An electron around a charged core in a ring: local-energy bounds

In effective atomic units, H = −½∇² + 1/r acts in the 2D continuum region 2 < r < 4, with ψ = 0 on both walls. States go as e^(imφ). Bound E, the lowest level with m = −2, from both sides. Levels are counted within that sector.

Bounds, including intermediate ones, are rounded outwards (lower ones down, upper ones up). Gaps and shortfalls come from the printed numbers.

Since 1/r ≥ 0.25, and the lowest level without it is at least 1.45, E ≥ 1.700.

Put r = 2 + 2x and write the radial function as f(x). On 0 < x < 1,
  Hf = [−(1 + 2x + x²)f″ − (1 + x)f′ + (8 + 4x)f]/(8 + 16x + 8x²).
The boundary conditions are f(0) = 0 and f(1) = 0. If f > 0 inside, E lies between the extremes of the local energy e = Hf/f (Barta). For e to stay finite, f needs f″(0) = −f′(0) and f″(1) = −½f′(1).

For f = a₀ + a₁x + a₂x² + a₃x³ + a₄x⁴ that means a₀ = 0, a₁ + 2a₂ = 0, a₀ + a₁ + a₂ + a₃ + a₄ = 0 and a₁ + 6a₂ + 15a₃ + 28a₄ = 0, so f = 26x − 13x² − 32x³ + 19x⁴ = x(1 − x)(26 + 13x − 19x²). Then e = (113 + 189x + 51x² − 19x³)/(52 + 130x + 66x² − 50x³ − 38x⁴), which is least near x = 0.56 and greatest at x = 0, so 1.740 ≤ E ≤ 113/52.

Degree 6 allows:
  f = x(1 − x)(10 + 5x − 2x² − 9x³ + 4x⁴) = 10x − 5x² − 7x³ − 7x⁴ + 13x⁵ − 4x⁶,
  f′ = 10 − 10x − 21x² − 28x³ + 65x⁴ − 24x⁵,
  f″ = −10 − 42x − 84x² + 260x³ − 120x⁴,
  (8 + 16x + 8x²)·Hf = 142x + 209x² − 77x³ − 437x⁴ + 15x⁵ + 164x⁶ − 16x⁷,
  e = (142 + 351x + 274x² − 163x³ − 148x⁴ + 16x⁵)/(80 + 200x + 144x² − 64x³ − 128x⁴ − 8x⁵ + 32x⁶).
Expand both polynomials in x^j(1 − x)^(6 − j):
j | numerator | denominator | ratio
0 | 142 | 80 | 1.7750
1 | 1203 | 680 | 1.7691
2 | 4159 | 2344 | 1.7743
3 | 7283 | 4112 | 1.7712
4 | 6647 | 3744 | 1.7754
5 | 2934 | 1600 | 1.8338
6 | 472 | 256 | 1.8438
The denominators are positive, so f has no other zero and e is a weighted mean of the ratios. Rows 1 and 6 prove 1.7691 ≤ E ≤ 1.8438.

Degree 10 does better:
  f = x(1 − x)(604 + 302x − 131x² − 566x³ + 295x⁴ − 107x⁵ + 153x⁶ − 92x⁷ + 18x⁸) = 604x − 302x² − 433x³ − 435x⁴ + 861x⁵ − 402x⁶ + 260x⁷ − 245x⁸ + 110x⁹ − 18x¹⁰,
  f′ = 604 − 604x − 1299x² − 1740x³ + 4305x⁴ − 2412x⁵ + 1820x⁶ − 1960x⁷ + 990x⁸ − 180x⁹,
  f″ = −604 − 2598x − 5220x² + 17220x³ − 12060x⁴ + 10920x⁵ − 13720x⁶ + 7920x⁷ − 1620x⁸,
  (8 + 16x + 8x²)·Hf = 8638x + 12923x² − 5815x³ − 24937x⁴ − 765x⁵ + 4760x⁶ + 9212x⁷ − 450x⁸ − 5590x⁹ + 2096x¹⁰ − 72x¹¹,
  e = (8638 + 21561x + 15746x² − 9191x³ − 9956x⁴ − 5196x⁵ + 4016x⁶ + 3566x⁷ − 2024x⁸ + 72x⁹)/(4832 + 12080x + 8616x² − 4208x³ − 7744x⁴ − 664x⁵ + 1872x⁶ + 856x⁷ − 104x⁸ − 448x⁹ + 144x¹⁰).
Expand both polynomials in x^j(1 − x)^(10 − j):
j | numerator | denominator | ratio
0 | 8638 | 4832 | 1.787666
1 | 107941 | 60400 | 1.787103
2 | 598505 | 334776 | 1.787777
3 | 1929533 | 1079440 | 1.787531
4 | 3991699 | 2233488 | 1.787204
5 | 5517295 | 3086744 | 1.787416
6 | 5139897 | 2875032 | 1.787770
7 | 3176325 | 1776600 | 1.787867
8 | 1244253 | 696096 | 1.787473
9 | 279130 | 156128 | 1.787828
10 | 27232 | 15232 | 1.787815
Rows 1 and 7, rounded outwards, prove 1.787102 ≤ E ≤ 1.787868. Subdivision sharpens that to 1.787454 ≤ E ≤ 1.787816, with e least near x = 0.09.

The next level in the sector is Δ ≈ 3.72 higher. Polynomials fitted to flatten e about a numerical solution's energy, checked exactly, give:
degree | lower | upper | gap/Δ | seconds
6 | 1.779 | 1.796 | 0.0046 | 0.007
8 | 1.7868 | 1.7884 | 4.3e-4 | 0.01
10 | 1.787543 | 1.787605 | 1.7e-5 | 0.02
12 | 1.7875721 | 1.7875755 | 9.1e-7 | 0.02

At E ≈ 1.788 the eigenfunction's series begins x − 0.5x² − 0.717x³ − 0.725x⁴ + 1.46x⁵, and f/604 begins x − 0.5x² − 0.717x³ − 0.720x⁴ + 1.43x⁵. The printed f of degree 10 has ⟨r⟩ ≈ 3.018, against 3.018 for the eigenfunction (both uncertified). Its bounds are 9.7e-5 Δ apart, while its mean energy agrees with E to 1e-8 Δ. The comparison bound falls short of the best upper bound by 0.024 Δ (potential's minimum).

Local-energy bounds on the same level as the outer wall moves:
outer wall's r | lower | upper
3.4 | 3.1547 | 3.1548
3.8 | 2.1023 | 2.1024
4 | 1.7875 | 1.7876
4.6 | 1.2186 | 1.2187